The saturation field of the spin-1 Heisenberg J₁–J₂ chain with biquadratic exchange

Each site n ∈ ℤ has a spin Sₙ of length 1 (ħ = 1), and

H = H₀ − h Sᶻ_total, with H₀ = Σₙ [Sₙ·Sₙ₊₁ + 1.5 Sₙ·Sₙ₊₂ − 0.5 (Sₙ·Sₙ₊₁)² − 0.75 (Sₙ·Sₙ₊₂)²].

Bracket h_sat, the least h at which the polarized state is a ground state.

Bounds and percentage ranges are rounded outwards (lower ends down, upper ends up). Excesses come from the printed numbers.

The polarized state has ⟨H₀⟩ = 1 + 1.5 × 1 − 0.5 × 1 − 0.75 × 1 = 1.25 per site. A magnon (one spin lowered by a step) of momentum k costs h + T(k), with T(k) = −5 + 2 cos k + 3 cos 2k.

With u = cos k, h + T = h + 6u² + 2u − 8. This is h at k = 0 and h − 4 at k = π. Over all k, the largest root in h occurs at cos k = −1/6. Below it a magnon lowers the energy, so h_sat ≥ h₁ = 49/6, where h + T = 6(u + 1/6)².

N magnons that change H₀ by E prove h_sat ≥ −E/N. A site named twice is lowered twice. On Bloch sums of the magnon pairs S₁S₁, S₁S₂, S₁S₃ and S₁S₄ with momentum 0, H₀ changes by [[−15, 3, 4.5, 0], [3, −6.5, 2, 3], [4.5, 2, −9.25, 2], [0, 3, 2, −10]], with lowest level at most −17.9868, so h_sat ≥ 8.9934, above h₁. Each row below limits the span from the first magnon to the last, in sites, which cramps the larger N.

N | greatest span | states | momentum | mean span | h_sat ≥ | above h₁?
2 | 48 | 49 | 0 | 0.8 | 9.1133 | yes
3 | 24 | 324 | 0.55π | 11.4 | 8.7600 | yes
4 | 12 | 430 | 0 | 7.5 | 8.9053 | yes
5 | 8 | 378 | 0.5π | 6.5 | 7.9897 | no
6 | 6 | 216 | 0 | 5.5 | 7.3243 | no

The two magnons favour S₁S₁ (66%), S₁S₃ (22%) and S₁S₄ (3.1%), with the rest spread over other configurations.

From above, H is the sum of the translates of

K = (1/2) (S₁·S₂ + S₂·S₃) + (3/2) S₁·S₃ − (1/4) [(S₁·S₂)² + (S₂·S₃)²] − (3/4) (S₁·S₃)² − h[(1/3) (Sᶻ₁ + Sᶻ₂ + Sᶻ₃)],

whose polarized state lies below all its states with 1, 2, 3 and 4 magnons beyond h ≈ 10.500, 11.9202, 7.947 and 5.960 respectively (no larger number needs more than the highest of these), so h_sat ≤ 11.921. Longer runs of sites, and added terms that cancel between translates, give these upper bounds:

cluster | equal shares | best terms added | excess over 9.1133 | time
S₁S₂S₃ | 11.921 | 9.692 | 6.4% | 0.05 s
S₁…S₄ | 9.909 | 9.542 | 4.7% | 0.07 s
S₁…S₅ | 11.348 | 9.408 | 3.2% | 0.2 s

So 9.1133 ≤ h_sat ≤ 9.408, which exceeds h₁ by 11.5 to 15.2%. The lower bound comes from the row with N = 2 and greatest span 48, and the upper from the row S₁…S₅, by separate certificates that are not printed.

With coupling g on (Sₙ·Sₙ₊₂)², and 2, 3 and 4 magnons kept within spans of only 32, 16 and 10 sites, which can understate or hide their binding:

g | h₁ | reached at | from 2 to 4 magnons | best upper bound on S₁…S₅
−0.375 | 49/6 | cos k = −1/6 | 8.3538 (N = 2) | 8.5341
−1.125 | 49/6 | cos k = −1/6 | 9.9669 (N = 2) | 10.2982
−1.5 | 49/6 | cos k = −1/6 | 10.8524 (N = 2) | 11.1994
−2.25 | 49/6 | cos k = −1/6 | 12.6645 (N = 2) | 13.0224
−3 | 49/6 | cos k = −1/6 | 14.5023 (N = 2) | 14.8622